Bounds on the spin states of a ligand-bridged ring of four spin-1/2 ions, with an extra electron

The cluster has eight orbitals and 13 electrons, with model parameters in eV:
- ions A, B, C and D: orbital d₁ at ε = −6; U = 8
- ligands L, M, P and Q: orbital p at ε = −3; U = 3
Each atom has Σ εᵢnᵢ + U Σ nᵢ↑nᵢ↓. The hopping −t Σσ (c†ᵢσ cⱼσ + h.c.) has t = 1.2 for A(d₁)–L(p), B(d₁)–L(p), B(d₁)–M(p), C(d₁)–M(p), C(d₁)–P(p), D(d₁)–P(p), D(d₁)–Q(p) and A(d₁)–Q(p); t = −0.3 for L(p)–M(p), M(p)–P(p), P(p)–Q(p) and Q(p)–L(p).

E(S) is this finite model's lowest energy with total spin S, measured from −34 eV, the rounded minimum without hopping. Which spin is lowest, and how much of the Hilbert space does a proof need?

Bounds are rounded outwards (lower ones down, upper ones up, after a tiny safety margin that can shift even round values). Differences and percentages come from the printed numbers.

Write n(s) for an atom with n electrons and spin s. The atomic multiplets used below are
- A, B, C and D: 0(0) at 0; 1(1/2) at −6; 2(0) at −4
- L, M, P and Q: 0(0) at 0; 1(1/2) at −3; 2(0) at −3

Sort the states of spin S into classes by the multiplet on each atom, merging classes that differ by a symmetry of the bond pattern. If a state's parts have lengths xₖ, then ⟨H⟩ ≥ Σ fₖxₖ² − 2Σ τₖₗxₖxₗ, where fₖ is class k's atomic energy and τₖₗ, for l < k, is the norm of the hopping between two classes. So this comparison matrix's lowest eigenvalue bounds E(S) from below. The matrix has 18 classes for S = 1/2 and 10 classes for S = 3/2. Hopping within a class lowers f by the amount shown.

class | A L B M C P D Q | f | τ to earlier rows, S = 1/2 | τ to earlier rows, S = 3/2 | x² at the bound, S = 1/2 | true weight
1 | 2(0) 2(0) 1(1/2) 2(0) 1(1/2) 2(0) 1(1/2) 2(0) | 0 | – | – | 0.243 | 0.302
2 | 2(0) 2(0) 1(1/2) 2(0) 1(1/2) 2(0) 2(0) 1(1/2) | 2 | 2.32 to 1 | 2.40 to 1 | 0.139 | 0.167
3 | 2(0) 2(0) 1(1/2) 2(0) 2(0) 2(0) 1(1/2) 1(1/2) | 2 | 1.70 to 1, 0.600 within | 1.70 to 1, 0.600 within | 0.169 | 0.155
4 | 2(0) 2(0) 2(0) 2(0) 1(1/2) 1(1/2) 1(1/2) 2(0) | 2 | – | – | 0.016 | 0.009
5 | 2(0) 2(0) 2(0) 2(0) 1(1/2) 2(0) 1(1/2) 1(1/2) | 2 | 1.70 to 1, 0.424 to 2, 0.424 to 4 | 1.70 to 1, 0.424 to 2, 0.424 to 4 | 0.127 | 0.122
6 | 2(0) 2(0) 1(1/2) 2(0) 2(0) 1(1/2) 2(0) 1(1/2) | 4 | 2.32 to 2, 1.70 to 3 | 2.40 to 2, 1.70 to 3 | 0.066 | 0.065
7 | 2(0) 2(0) 2(0) 1(1/2) 2(0) 2(0) 1(1/2) 1(1/2) | 4 | 1.70 to 2, 1.20 to 3, 1.20 to 5, 0.424 to 6 | 1.70 to 2, 1.20 to 3, 1.20 to 5, 0.424 to 6 | 0.086 | 0.074
8 | 2(0) 2(0) 2(0) 2(0) 1(1/2) 1(1/2) 2(0) 1(1/2) | 4 | 1.20 to 3, 1.70 to 4, 1.20 to 5, 0.600 to 7 | 1.20 to 3, 1.70 to 4, 1.20 to 5, 0.600 to 7 | 0.053 | 0.036
9 | 2(0) 2(0) 2(0) 2(0) 2(0) 1(1/2) 1(1/2) 1(1/2) | 4 | 1.70 to 5, 0.424 to 7 | 1.70 to 5, 0.424 to 7 | 0.014 | 0.011
10 | 2(0) 2(0) 2(0) 1(1/2) 2(0) 1(1/2) 2(0) 1(1/2) | 6 | 2.32 to 6, 1.70 to 7, 1.70 to 8, 0.520 within | 2.40 to 6, 1.70 to 7, 1.70 to 8, 0.600 within | 0.026 | 0.020
11 | 2(0) 2(0) 2(0) 2(0) 1(1/2) 2(0) 2(0) 0(0) | 7 | 1.70 to 3, 1.70 to 5, 0.600 to 6, 0.424 to 8 | no such state | 0.024 | 0.017
12 | 2(0) 2(0) 2(0) 2(0) 2(0) 2(0) 1(1/2) 0(0) | 7 | 2.08 to 4, 0.424 to 8, 0.600 to 9 | no such state | 0.002 | 0.001
13 | 2(0) 2(0) 1(1/2) 2(0) 2(0) 2(0) 0(0) 2(0) | 8 | 2.40 to 3 | no such state | 0.008 | 0.005
14 | 2(0) 2(0) 2(0) 2(0) 1(1/2) 2(0) 0(0) 2(0) | 8 | 2.08 to 4, 1.70 to 5 | no such state | 0.006 | 0.004
15 | 2(0) 2(0) 2(0) 1(1/2) 2(0) 2(0) 2(0) 0(0) | 9 | 2.40 to 7, 0.735 to 10, 1.70 to 11 | no such state | 0.007 | 0.004
16 | 2(0) 2(0) 2(0) 2(0) 2(0) 1(1/2) 2(0) 0(0) | 9 | 1.70 to 8, 2.08 to 9, 0.520 to 10, 1.20 to 11, 1.20 to 12, 0.424 to 15, 0.300 within | no such state | 0.006 | 0.003
17 | 2(0) 2(0) 2(0) 2(0) 0(0) 2(0) 2(0) 1(1/2) | 10 | 1.70 to 7, 1.70 to 8, 1.70 to 13, 1.20 to 14, 0.300 within | no such state | 0.007 | 0.004
18 | 2(0) 2(0) 2(0) 2(0) 2(0) 2(0) 0(0) 1(1/2) | 10 | 2.08 to 9, 1.20 to 12, 1.20 to 14, 0.300 to 17, 0.300 within | no such state | 0.0009 | 0.0005

With their entries unrounded, the matrices' lowest eigenvalues are at least −4.398 and −3.892. Next, keep all states below a cut in f. Alone they give an upper bound. Keeping their coupling to the rest, whose own block is replaced by floors from its comparison matrix, gives a lower bound. For S = 1/2 the cuts keep 8, 56, 104 and 152 of 168 states. The last row is a verified diagonalization, and the others took 0.3 s in all.

method | E(1/2) | E(3/2)
classes by charge alone | ≥ −4.398 | ≥ −3.892
classes by multiplet | ≥ −4.398 | ≥ −3.892
cut at 1 eV | [−4.398, 0.001] | [−3.892, 0.001]
cut at 3 eV | [−4.398, −2.627] | [−3.892, −2.656]
cut at 6 eV | [−3.974, −3.510] | [−3.740, −3.566]
cut at 10 eV | [−3.960, −3.908] | [−3.740, −3.739]
all states | [−3.9585, −3.9584] | [−3.7396, −3.7395]

For S = 1/2 the multiplet bound misses the last row's upper end by 0.4396 eV, or 11% of |E(1/2)|, which measures the gain from hopping. Making the true state's couplings between classes all negative changes nothing, so the slack comes from its parts not attaining the norms and floors. The ground state is a doublet, and the quartet is 218.8 to 219.0 meV higher. Given its upper bound, the rows down to classes by charge alone already exclude the other spin shown.

With every hopping scaled, the bound by multiplet and a numerical eigenvector give these brackets.

factor | E(1/2) | E(3/2) | width/|E(1/2)|
0.25 | [−0.3542, −0.3443] | [−0.3567, −0.3501] | 2.9%
0.5 | [−1.347, −1.257] | [−1.284, −1.243] | 7.2%
1.5 | [−7.968, −7.131] | [−6.834, −6.561] | 12%
2 | [−11.707, −10.480] | [−9.883, −9.493] | 12%